E⊗e Jahn–Teller model with spin–orbit splitting: lowest level of a sector

A doublet (σz = ±1, σ₊ = σ₋† = |↑⟩⟨↓|) couples to the two circular components a and b of an untruncated vibration. In units of a's quantum,
H = a†a + b†b + 0.5σz + 0.2(aσ₊ + a†σ₋) + 0.2(b†σ₊ + bσ₋).
Enclose the lowest energy E among the states that H connects to |0,0,↓⟩ (no quanta in a, none in b).

Bounds, which may include a small safety margin, are rounded outwards (lower ones down, upper ones up). Gaps and misses come from the printed numbers.

aσ₊ annihilates |0,0,↓⟩, and b†σ₊ and a†σ₋ alternately generate |0,0,↓⟩, |0,1,↑⟩, |1,1,↓⟩, |1,2,↑⟩, |2,2,↓⟩, …. In this chain d(n) = ⟨n|H|n⟩ and β(n) = ⟨n−1|H|n⟩², counting sites from 0.
|j,j,↓⟩: d(2j) = j + j − 0.5 = 2j − 0.5, β(2j) = 0.04j.
|j,j+1,↑⟩: d(2j+1) = j + (j+1) + 0.5 = 2j + 1.5, β(2j+1) = 0.04(j+1).
Thus d = −0.5, 1.5, 1.5, 3.5, 3.5, 5.5, 5.5, 7.5, … and β = 0, 0.04, 0.04, 0.08, 0.08, 0.12, 0.12, 0.16, ….

For any weight q > 0, a link can lower the energy by at most qψ(n)² + (β/q)ψ(n−1)², by a completed square. So H ≥ diag R, with R(n) = d(n) − q(n) − β(n+1)/q(n+1) and q(0) = 0. The weights q(2j) = 2j and q(2j+1) = 2(j+1) give
R(2j) = 2j − 0.5 − 2j − 0.02 = −0.52,
R(2j+1) = 2j + 1.5 − 2(j+1) − 0.02 = −0.52.
So R = −0.52, −0.52, −0.52, −0.52, −0.52, … and E ≥ R(0) = −0.52.

Now keep sites 0 to 3 exact. For the tail, q(2j) = 1.6j and q(2j+1) = 1.6(j+1) give
R(2j) = 2j − 0.5 − 1.6j − 0.025 = 0.4j − 0.525,
R(2j+1) = 2j + 1.5 − 1.6(j+1) − 0.025 = 0.4j − 0.125.
Beyond site 3, R(n) ≥ R(4) = 0.275 ≥ x = −0.5201, so there the pivots of H − x, eliminated inwards by p(n) = d(n) − x − β(n+1)/p(n+1), are at least q(n). From q(4) = 3.2, rounding down:
p(3): 4.0201 − 0.08/3.2 → 3.9951
p(2): 2.0201 − 0.08/3.9951 → 2
p(1): 2.0201 − 0.04/2 → 2.0001
p(0): 0.0201 − 0.04/2.0001 → 0.0001
All are positive, so E ≥ −0.5201. The state ψ = (10, −1) has Σψ² = 101 and Σdψ² = −50 + 1.5 = −48.5, and the links subtract 2(10√0.04) ≥ 4, so ⟨H⟩ ≤ (−48.5 − 4)/101 ≤ −0.5198.

The coupling lowers the level by S = d(0) − E ≈ 0.0200. Each row is a separate certificate, whose pivots keep more digits than the worked ones.
last site kept | lower (pivots) | upper (chain cut there) | gap/S | time
1 | −0.52005 | −0.51980 | 0.013 | 2 ms
2 | −0.5200005 | −0.5199980 | 1.3e-4 | 2 ms
3 | −0.520000003 | −0.519999990 | 6.5e-7 | 4 ms

The first bound, −0.52, already lies in the last enclosure, so the pivots gained nothing. Uncertified, ⟨a†a⟩ ≈ 9.95e-5, ⟨b†b⟩ ≈ 0.0100 and ⟨σz⟩ ≈ −0.980.

Second-order perturbation theory about site 0 gives −0.5 − 0.04/2 ≈ −0.52000000, which lies inside the enclosure. Fourth order adds (0.04/2²)(0.04/2 − 0.04/2) ≈ 0, and the sum, −0.52000000, lies inside the enclosure.

With the couplings scaled by λ, new round weights, and the miss and S taken from each row's upper bound:
λ | bound from the least R | E | its miss/S
0.25 | −0.50125 | [−0.50125, −0.50124] | none seen
0.5 | −0.50500 | [−0.50500, −0.50499] | none seen
1.5 | −0.5450 | [−0.5450, −0.5449] | none seen
2 | −0.5800 | [−0.5800, −0.5799] | none seen
3 | −0.680 | [−0.680, −0.679] | none seen